Choosing moments to bound the energy of a seven-site cluster with 13 bonds in the Hubbard model

The seven sites have one orbital each, and the 13 bonds are 1–2–3–4–5, 6–7, 1–6, 1–7, 2–4, 2–5, 2–6, 2–7, 3–5 and 3–6. The Hamiltonian is H = −Σ tᵢⱼhᵢⱼ + U Σ nᵢ↑nᵢ↓, where hᵢⱼ = Σσ (c†ᵢσ cⱼσ + h.c.) hops along a bond. The hopping tᵢⱼ is 0.5 on 2–3 and 2–6, and 1 on the other bonds, with U = 2.

E₀ is the lowest energy of this finite lattice model with seven electrons. Which of 11 families of constraints raise a lower bound on it most?

Bounds are rounded outwards (lower ones down, upper ones up), and in the table of candidates, shares between 1.5% and 2% are rounded down. Unless stated otherwise, gaps and percentages come from the printed numbers.

The one-electron levels are −3.522, −1.732, −0.088, 1 (twice), 1.610 and 1.732, so seven free electrons leave an open shell, with one in the two orbitals at 1, at a total of −9.68. With the interaction, the best determinant found gives E₀ ≤ −6.32377, and a Lanczos vector of spin 1/2 over 1225 determinants gives E₀ ≤ −6.65678. Their difference, 0.33301, serves as the correlation energy.

A ground state chosen with total Sᶻ = ½ makes the matrix ⟨A†B⟩ positive semidefinite for A, B in any list of operators, and has ⟨A†(Σnᵢ − 7)⟩ = ⟨A†(Sᶻ − ½)⟩ = 0, so the least ⟨H⟩ under these conditions is a lower bound. The first list has 1, cᵢσ, nᵢ, nᵢ↑nᵢ↓, cᵢ↑cᵢ↓, the spins Sᵢ and their adjoints. Averaging over the eight permutations of the sites that preserve H leaves 91 unknown moments, and the bound is −9.38471. No state has the optimal moments found. They make site 2 empty, single and double with probabilities p₀ = 0.000, p₁ = 1.000 and p₂ = 0.000, for which Cauchy–Schwarz limits √(⟨h₁₂⟩² + ⟨h₂₃⟩² + ⟨h₂₄⟩² + ⟨h₂₅⟩² + ⟨h₂₆⟩² + ⟨h₂₇⟩²) to √(8p₁)(√p₀ + √p₂) = 0.00, yet they have √(0.904² + 0.546² + 0.904² + 0.904² + 0.546² + 0.904²) = 1.97.

At site 1 the equations of motion are
  [c₁↑, H] = −c₂↑ − c₆↑ − c₇↑ + 2n₁↓c₁↑,
  [n₁↓c₁↑, H] = 2n₁↓c₁↑ − (n₁↓c₂↑ − S⁻₁c₂↓ + c†₂↓c₁↑c₁↓) − (n₁↓c₆↑ − S⁻₁c₆↓ + c†₆↓c₁↑c₁↓) − (n₁↓c₇↑ − S⁻₁c₇↓ + c†₇↓c₁↑c₁↓).
They suggest some of these 11 candidates, each taken together with adjoints, spin-rotated images and i ↔ j:
- Hubbard operators: nᵢ↓cᵢ↑ on the 7 sites
- bond hops: c†ᵢσ cⱼσ′ on the 13 bonds
- bond pairs: cᵢσ cⱼσ′ on the 13 bonds
- spin-dressed electrons: Sᶻᵢcⱼ↑ + S⁻ᵢcⱼ↓ on the 13 bonds
- charge-dressed electrons: nᵢcⱼ↑ on the 13 bonds
- exchange operators: Sᵢ·Sⱼ on the 13 bonds
- spin twists: Sᵢ×Sⱼ on the 13 bonds
- distant spin dressings: Sᶻᵢcₖ↑ + S⁻ᵢcₖ↓ on the 8 pairs i, k two bonds apart
- distant charge dressings: nᵢcₖ↑ on the 8 pairs i, k two bonds apart
- two-site density matrices: ρ ⪰ 0 on the 13 bonds
- three-site density matrices: ρ ⪰ 0 on the 21 connected triples

Each round tries every candidate left. The table gives the share of the remaining gap that it closes, and the best is kept. A row ends when its family is kept. We stop after six rounds. Figures for sets whose bounds aren't printed use unrounded values.

candidate | round 1 | round 2 | round 3 | round 4 | round 5 | round 6
Hubbard operators | 78% | 23% | 15%
bond hops | 86%
bond pairs | 53% | 36%
spin-dressed electrons | 0% | 17% | 14% | 59%
charge-dressed electrons | 58% | 3% | 1.8% | 20% | 21%
exchange operators | 0% | 3% | 0% | <0.1% | 2% | 1%
spin twists | 0% | 0.1% | <0.1% | 0.2% | 1% | 1%
distant spin dressings | 0% | 0.1% | 0% | 8% | 9% | 10%
distant charge dressings | 5% | 0% | 0% | 1.9% | 4% | 4%
two-site density matrices | 42% | 10% | 3% | 11% | 2% | 2%
three-site density matrices | 63% | 28% | 12% | 30% | 11% | 13%

round | added | moments | largest block | seconds for the kept set | E₀ ≥ | gap/correlation energy
1 | bond hops | 350 | 24 | 0.2 | −7.02709 | 111%
2 | bond pairs | 384 | 24 | 0.2 | −6.89320 | 71%
3 | Hubbard operators | 404 | 24 | 0.3 | −6.85798 | 60%
4 | spin-dressed electrons | 585 | 24 | 0.4 | −6.73967 | 25%
5 | charge-dressed electrons | 852 | 24 | 0.8 | −6.72267 | 20%
6 | three-site density matrices | 1376 | 24 | 3.3 | −6.71437 | 17%

The spin-dressed electrons work together with the Hubbard operators: they raise the bound by 0.033 in round 3, but by 0.11831 in round 4. Once the bond hops are in, the gain from Hubbard operators falls from 2.141 to 0.084. Leaving one family out of the final set multiplies its gap by 1.09 (bond hops), 1.02 (bond pairs), 2.4 (Hubbard operators), 2.2 (spin-dressed electrons), 1.28 (charge-dressed electrons) and 1.14 (three-site density matrices).

Here are some uncertified moments of the optima found, beside the symmetry-averaged trial state's. Some spin correlations are left out.

moment | round 1 | round 2 | round 6 | trial state
⟨n₁⟩ | 0.973 | 0.954 | 0.950 | 0.947
⟨n₂⟩ | 0.915 | 0.932 | 0.927 | 0.924
⟨n₃⟩ | 1.097 | 1.125 | 1.137 | 1.145
⟨n₁↑n₁↓⟩ | 0.122 | 0.126 | 0.146 | 0.155
⟨n₂↑n₂↓⟩ | 0.126 | 0.128 | 0.153 | 0.162
⟨n₃↑n₃↓⟩ | 0.197 | 0.232 | 0.252 | 0.262
⟨h₁₂⟩ | 0.907 | 0.889 | 0.905 | 0.921
⟨h₁₆⟩ | 0.714 | 0.685 | 0.674 | 0.670
⟨h₁₇⟩ | 0.715 | 0.801 | 0.845 | 0.861
⟨h₂₃⟩ | −0.215 | −0.257 | −0.279 | −0.300
⟨h₃₆⟩ | 1.344 | 1.439 | 1.468 | 1.489
⟨S₁·S₂⟩ | – | – | −0.129 | −0.122
⟨S₁·S₆⟩ | – | – | −0.060 | −0.051
⟨S₁·S₇⟩ | – | – | −0.083 | −0.077
⟨S₂·S₃⟩ | – | – | −0.013 | −0.013
⟨S₃·S₆⟩ | – | – | −0.331 | −0.330

With the multipliers checked in interval arithmetic, the families kept give −6.71437 ≤ E₀ ≤ −6.65678. For other values of U, here is the bracket with the first list and Hubbard operators, and the share of it that one more family closes.

U | −8 | −2 | 1 | 4 | 8 | 16
E₀ ≤ | −28.742 | −13.500 | −8.069 | −4.506 | −2.567 | −1.371
E₀ ≥ | −30.256 | −14.010 | −8.234 | −5.834 | −4.067 | −2.391
bond hops | 24% | 51% | 53% | 40% | 37% | 37%
bond pairs | 0% | 0% | 0% | 11% | 12% | 9%
spin-dressed electrons | 17% | 34% | 78% | 75% | 79% | 86%
charge-dressed electrons | 33% | 57% | 47% | 20% | 15% | 10%
exchange operators | 0% | 0% | 0% | 0% | 0% | 0%
spin twists | 0% | 0% | 0% | 0% | 0% | 0%
distant spin dressings | 0.5% | 0.5% | 2% | 2% | 3% | 2%
distant charge dressings | 2% | 1% | 1% | 0.1% | 0.1% | <0.1%
two-site density matrices | 21% | 24% | 16% | 17% | 20% | 22%
three-site density matrices | 50% | 49% | 44% | 43% | 44% | 49%